How much frustration a ferromagnet on an eight-coordinated hexagonal net survives, J = (J₁, −1)

Spins 1/2 sit on an infinite eight-coordinated hexagonal net. Its 3D cell has six sites (A1 to A6), and A4(−1,0,0) is A4 shifted by (−1,0,0) cells. Each cell's 24 bonds form two symmetry classes:
class 1, J₁ > 0: A1–A4, A1–A4(−1,0,0), A1–A6, A1–A6(−1,−1,0), A2–A3, A2–A3(0,1,0), A2–A5, A2–A5(1,1,0), A3–A5, A3–A5(1,0,0), A4–A6, A4–A6(0,−1,0) (making sheets)
class 2, J₂ = −1: A1–A2, A1–A2(−1,−1,−1), A1–A3, A1–A3(−1,0,−1), A2–A4, A2–A4(0,1,1), A3–A6, A3–A6(0,−1,1), A4–A5, A4–A5(1,0,−1), A5–A6, A5–A6(−1,−1,1) (making a connected net)
H = Σ J Sᵢ·Sⱼ counts each bond once, with ħ = 1. Bound J₁*, the largest J₁ at which the fully polarized state is a ground state.

Bounds, including the single magnon's threshold, are rounded outwards (lower ones down, upper ones up), and a tiny safety margin can shift even round values. Gaps and percentages come from the printed bounds, but the figure after “at least” is the exact difference, rounded down.

Let p₁, p₂ average the singlet projector Π = 1/4 − S·S by class. A cell's energy exceeds the polarized state's by −12J₁p₁ + 12p₂. Three spins obey aΠ₁₂ + bΠ₂₃ ≥ Π₁₃/(1/a + 1/b) for a, b > 0, like conductances in series. The path A1–A2–A4 spans a class-1 bond. Sharing each ferromagnetic coupling among that path's symmetry copies gives 1/2 to each of its two class-2 bonds. So J₁* ≥ 1/(2 × 2) = 1/4.

To test a magnon, tilt the spins by small angles proportional to u = 0, 1, −1, 1, 0, −1 on A1, A2, A3, A4, A5, A6 in every cell. A bond's Π is then proportional to (Δu)², and by class Σ(Δu)² is 8 × 1² + 4 × 2² = 24 and 8 × 1² = 8. So J₁* ≤ 8/24 = 1/3 < 0.334.

Each of these optimized states lies below the polarized one for J₁ over its entry, by interval arithmetic.
state | J₁* ≤
six unentangled spins, repeated by (1,0,0) (0,1,0) (0,0,1), with p₁ = 0.38 | 0.334
one 12-site cluster, repeated by (1,1,−1) (1,0,0) (0,1,1), with p₁ = 0.39 | 0.319
one 12-site cluster joined by three 4-site gates, repeated by (1,1,−1) (1,0,0) (0,1,1), with p₁ = 0.40 | 0.311
A search for compact bound states of two, three or four magnons found none that beats one magnon.

Spread the coefficients of −12J₁p₁ + 12p₂ over a cluster to make an operator W, perhaps with added terms whose weights cancel over equivalent places. If W ≥ 0, then summing its symmetry copies shows that no state lies below the polarized one, so J₁* ≥ J₁. Here are six of 44 clusters tried with tuned weights, each the best trade-off of bound and simplicity in its size range, except one, picked as a weaker contrast:
I, a triangle: A1, A2, A3
II, a triangle with five of its 15 neighbours: A1, A2, A3, A5, A4, A6, A3(−1,0,−1), A2(−1,−1,−1)
III, A1 with its eight neighbours and two further sites: A1, A4, A6, A4(−1,0,0), A6(−1,−1,0), A5, A5(0,0,−1), A2, A3, A3(−1,0,−1), A2(−1,−1,−1)
IV, a class-1 triangle with nine of its 15 neighbours: A1, A4, A6, A2, A3, A5, A2(0,−1,−1), A3(−1,0,−1), A3(0,1,−1), A5(1,0,−1), A2(−1,−1,−1), A5(1,1,−1)
V, a triangle with nine of its 15 neighbours and one further site: A1, A2, A3, A5, A4, A6, A4(−1,0,0), A6(−1,−1,0), A5(0,0,−1), A3(−1,0,−1), A2(−1,−1,−1), A4(0,1,1), A6(0,−1,1)
VI, A1 with its eight neighbours and six further sites: A1, A4, A6, A4(−1,0,0), A6(−1,−1,0), A5, A5(0,0,−1), A2, A3, A3(−1,0,−1), A2(−1,−1,−1), A4(0,0,−1), A6(0,0,−1), A4(−1,0,1), A6(−1,−1,1)
The table has the best J₁ at which a search by Newton's method certified each, to 0.001, with the number of free weights in brackets.
cluster | sites | equal weights | tuned weights | added pair terms | added four-site terms | gap relative to 0.311 | seconds
I | 3 | 0.249 | none free | none free | not run | 20% | <0.1
II | 8 | 0.228 | 0.254 (7) | 0.257 (8) | 0.258 (28) | 17% | 0.7
III | 11 | 0.260 | 0.261 (5) | 0.266 (6) | 0.270 (23) | 13% | 9
IV | 12 | 0.207 | 0.259 (3) | none free | not run | 17% | 1
V | 13 | 0.226 | 0.261 (13) | 0.268 (25) | not run | 14% | 31
VI | 15 | 0.232 | 0.262 (7) | 0.269 (16) | not run | 14% | 39

At J₁ = 0.26, number the sites of III from 1 to 11 and share out these weights evenly:
Π, class 1, total −3.12: −1.5 over 1–2, 1–3, 1–4, 1–5; −0.5 over 2–3, 4–5; −0.6 over 6–8, 6–9, 7–10, 7–11; −0.52 over 8–9, 10–11
Π, class 2, total 12: 5.3 over 1–8, 1–9, 1–10, 1–11; 2.6 over 2–6, 3–6, 4–7, 5–7; 4.1 over 2–8, 3–9, 4–11, 5–10
Interval Cholesky factorization proves W ≥ 0.0070 outside the polarized multiplet, where it vanishes, so J₁* ≥ 0.26. The table's 0.261 comes from a separate certificate at that J₁, with the weights tuned to seven decimals.

The best lower bound is the table's entry for III with added four-site terms, whose certificate isn't printed. So 0.270 ≤ J₁* ≤ 0.311. Cluster III closes 33% of the distance from 0.25 to 0.311. The softest single magnon found would put the threshold at 0.334, which the state of one 12-site cluster joined by three 4-site gates proves too high by at least 0.022.